Quantum bond vibrations in a C₁₆H₁₂⁺ skeleton with two five-membered rings and one seven-membered ring

In a Su–Schrieffer–Heeger model without Coulomb terms, 15 π electrons in all, each of spin ½, move on 16 carbon atoms, bonded along 1–2–3–4–5–6–7–8–9–10–11–12–13–7, 2–16–15–4, 5–14–8. The one-electron matrix h has −t on each of the 18 bonds, and each t is the coordinate of its own untruncated oscillator, with the potential (t − 1)²/κ and the quantum ω. In units of an unstrained bond's hopping, κ = 0.8 and ω = 0.05. Enclose the ground energy E, counted from the free oscillators' zero-point energy.

Bounds are rounded outwards (lower ones down, upper ones up), and both terms of a bond's energy are rounded so as to lower it. The tables' gaps come from the printed numbers.

At t = 1, det(x + h) = (x³ + x² − 2x − 1)(x⁴ + x³ − 3x² − x + 1)(x⁹ − 2x⁸ − 10x⁷ + 19x⁶ + 31x⁵ − 56x⁴ − 27x³ + 51x² − 6x − 4). The occupied Hückel levels are −2.425, −2.141, −1.688, −1.356, −1.247, −0.792, −0.494, −0.477, the last singly, which before rounding give −20.762. A Lewis structure that doubles 1–2, 3–4, 5–6, 7–13, 8–14, 9–10, 11–12, at t = 1.8, gives E ≤ −7·2.8 = −19.6.

At any geometry the electrons' energy is at least −tr|X| − μ, with X = h − μ, and tr|X| ≤ tr(A + XA⁻¹X)/2 for every matrix A > 0. That is quadratic in the t's, so H lies above a set of softened harmonic oscillators. For μ = 0 and a diagonal A, each atom adds −A/2. A bond gains −ct², with c the mean of 1/A on its two atoms, and its ground energy is −c/(1 − κc) + (ω/2)(√(1 − κc) − 1).
A = 2.3, as in McClelland's bound, gives E ≥ −16·1.15 − 18(0.6667 + 0.0049) = −30.4888. Better, take A = 1.7 on the one atom with one bond, 2.2 on the ten atoms with two bonds and 2.6 on the five atoms with three bonds:
one bond of type 1–3: c = 215/442, 1 − κc = 135/221, energy −0.7963 − 0.0055
five bonds of type 2–2: c = 5/11, 1 − κc = 7/11, energy −0.7143 − 0.0051
ten bonds of type 2–3: c = 60/143, 1 − κc = 95/143, energy −0.6316 − 0.0047
two bonds of type 3–3: c = 5/13, 1 − κc = 9/13, energy −0.5556 − 0.0042
So E ≥ −(1·1.7 + 10·2.2 + 5·2.6)/2 − 1·0.8018 − 5·0.7194 − 10·0.6363 − 2·0.5598 = −30.2314.

From above, relaxing the bonds to t = 1 + κp, with p the bond order, moves the levels to −3.47, −3.12, −2.50, −2.02, −1.79, −1.34, −0.91, −0.65, at an elastic cost of 5.128. From the unrounded levels, that determinant gives E ≤ −25.810, and mixing in states with one phonon and one electron–hole pair gives E ≤ −25.848 (50 ms). The tables give upper minus lower bound relative to the upper bound's gain over Hückel, here 5.086. The choice A = |X|, with μ at the Fermi level, makes the inequality exact at one geometry, but here μ lies on the half-filled level, so |X| is singular. The first two rows are worked above, and the last bound is a separate certificate with a full matrix A.
A | E ≥ | gap
a number | −30.4888 | 91%
by number of bonds | −30.2314 | 86%
optimized (0.3 s) | −26.224 | 7.4%

The optimized A leaves frequencies of 0.07 to 0.82 times ω. Against the determinant it loses 0.414, 52% of that in the potential's minimum and 48% in zero-point energy, while the phonon admixture gains 0.038. Uncertified:
bonds | relaxed t | mean t in the lower bound
1–2 | 1.68 | 1.66
2–3, 4–15 | 1.31 | 1.32
2–16 | 1.28 | 1.28
3–4 | 1.64 | 1.59
4–5 | 1.27 | 1.30
5–6, 5–14 | 1.50 | 1.46
6–7, 8–14 | 1.36 | 1.41
7–8 | 1.36 | 1.33
7–13, 8–9 | 1.52 | 1.48
9–10, 12–13 | 1.48 | 1.51
10–11, 11–12 | 1.51 | 1.50
15–16 | 1.69 | 1.68

one change | range of relaxed t | E ≥, optimized A | E ≤ | gap
ω = 0.03 | as above | −26.144 | −25.833 | 6.1%
ω = 0.3 | as above | −27.067 | −26.001 | 20%
ω = 0.5 | as above | −27.634 | −26.100 | 29%
ω = 1 | as above | −28.896 | −26.294 | 47%
κ = 0.1 | 1.04 to 1.08 | −21.485 | −21.391 | 15%
κ = 0.2 | 1.08 to 1.16 | −22.165 | −22.022 | 11%
κ = 0.3 | 1.11 to 1.25 | −22.839 | −22.654 | 9.8%
κ = 1.2 | 1.37 to 2.07 | −28.983 | −28.439 | 7.1%
κ = 1.5 | 1.43 to 2.37 | −31.086 | −30.403 | 7.1%